Frustrating spins 5/2 on an edge-capped tetrahedron

All 5 sites have spin s = 5/2. H = Σ J Sᵢ·Sⱼ over 8 bonds:
J = 2 on 1–3, 2–3, 3–4
J = −1 on 1–5, 2–5
J = x on 1–2, 1–4, 2–4
As x rises from 0, bound the first point x* at which the ground state's total spin changes.

Bounds are rounded outwards (lower ones down, upper ones up), and the intercepts and slopes of the states' lines are rounded up. Percentages come from the printed bounds.

Write H = A + xB. For x ≤ 0, Lieb–Mattis applies to the sublattices {1,2,4,5} and {3}, of spins 4×5/2 = 10 and 5/2, so S = 15/2. Let E be the lowest energy with S = 15/2, and F that of the other 12 sectors. Certified diagonalization (<0.1 s) gives, at x = 0:
S | multiplets | energy ≥ | slope ⟨B⟩ ≤
7/2 | 120 | −36.997 | 2.701
9/2 | 115 | −41.885 | 5.857
11/2 | 100 | −46.363 | 9.825
13/2 | 79 | −50.567 | 14.168
15/2 | 56 | −54.571 | 18.744
17/2 | 35 | −42.376 | 18.740
19/2 | 20 | −28.358 | 18.739
21/2 | 10 | −12.475 | 18.740
The 5 sectors left out have energy ≥ −31.552.

Split B into solvable pieces, with S(…) summing spins:
  0.5 S(1,2,4)² ≥ 0.5×(1/2)×(3/2) = 0.375
Subtract the squares' s(s+1) terms, 1.5×8.75 = 13.125. So B ≥ 0.375 − 13.125 = −12.75. By Weyl, F ≥ −50.567 − 12.75x while E's state at x = 0 gives E ≤ −54.57 + 18.744x, so x* ≥ 4.003/31.494 ≥ 0.127.

E and F are concave, so they lie above their chords and below their states' lines ⟨A⟩ + x⟨B⟩. The spin holds while one of E's lines is under F's chords, and has changed once one of F's lines is under E's chords. A coarse scan first finds the spin changed at x = 1, so start there.
x = 1: E ≥ −35.834 with line −54.558 + 18.726x, and F ≥ −39.809 (S = 9/2) with line −40.139 + 0.331x.
  −54.57 + 18.744x minus F's chord is −4.003 at 0 and 3.983 at 1, so x* ≥ 1×4.003/7.986 ≥ 0.50.
  −40.139 + 0.331x minus E's chord is 14.432 at 0 and −3.974 at 1, so x* ≤ 1×14.432/18.406 ≤ 0.79.
x = 0.6: E ≥ −43.327 with line −54.568 + 18.737x, and F ≥ −42.804 (S = 13/2) with line −50.073 + 12.117x.
  [0, 0.6] is safe: at worst, at 0.6, −43.325 < −42.804.
  −54.568 + 18.737x minus F's chord is −0.5218 at 0.6 and 3.978 at 1, so x* ≥ 0.6 + 0.4×0.5218/4.4998 ≥ 0.646.
  −50.073 + 12.117x minus E's chord is 0.5242 at 0.6 and −2.122 at 1, so x* ≤ 0.6 + 0.4×0.5242/2.6462 ≤ 0.680.
x = 0.7: E ≥ −41.454 with line −54.567 + 18.735x, and F ≥ −41.6 (S = 13/2) with line −49.976 + 11.968x.
  −54.567 + 18.735x minus F's chord is −0.522 at 0.6 and 0.1475 at 0.7, so x* ≥ 0.6 + 0.1×0.522/0.6695 ≥ 0.6779.
  −49.976 + 11.968x minus E's chord is 0.5318 at 0.6 and −0.1444 at 0.7, so x* ≤ 0.6 + 0.1×0.5318/0.6762 ≤ 0.6787.

So 0.6779 ≤ x* ≤ 0.6787. The width is 0.12% of the lower end, and Weyl's bound reached 19% of that end. To first order in x, S = 13/2 would cross at (−50.567 + 54.571)/(18.744 − 14.168) ≈ 0.875. Classical spins start to cant near 0.667. Further diagonalization finds a ground state with S = 13/2 at x = 0.681; S = 9/2 at x = 1; S = 7/2 at x = 1.5; S = 5/2 at x = 2 and 3; S = 3/2 at x = 5; S = 1/2 at x = 10.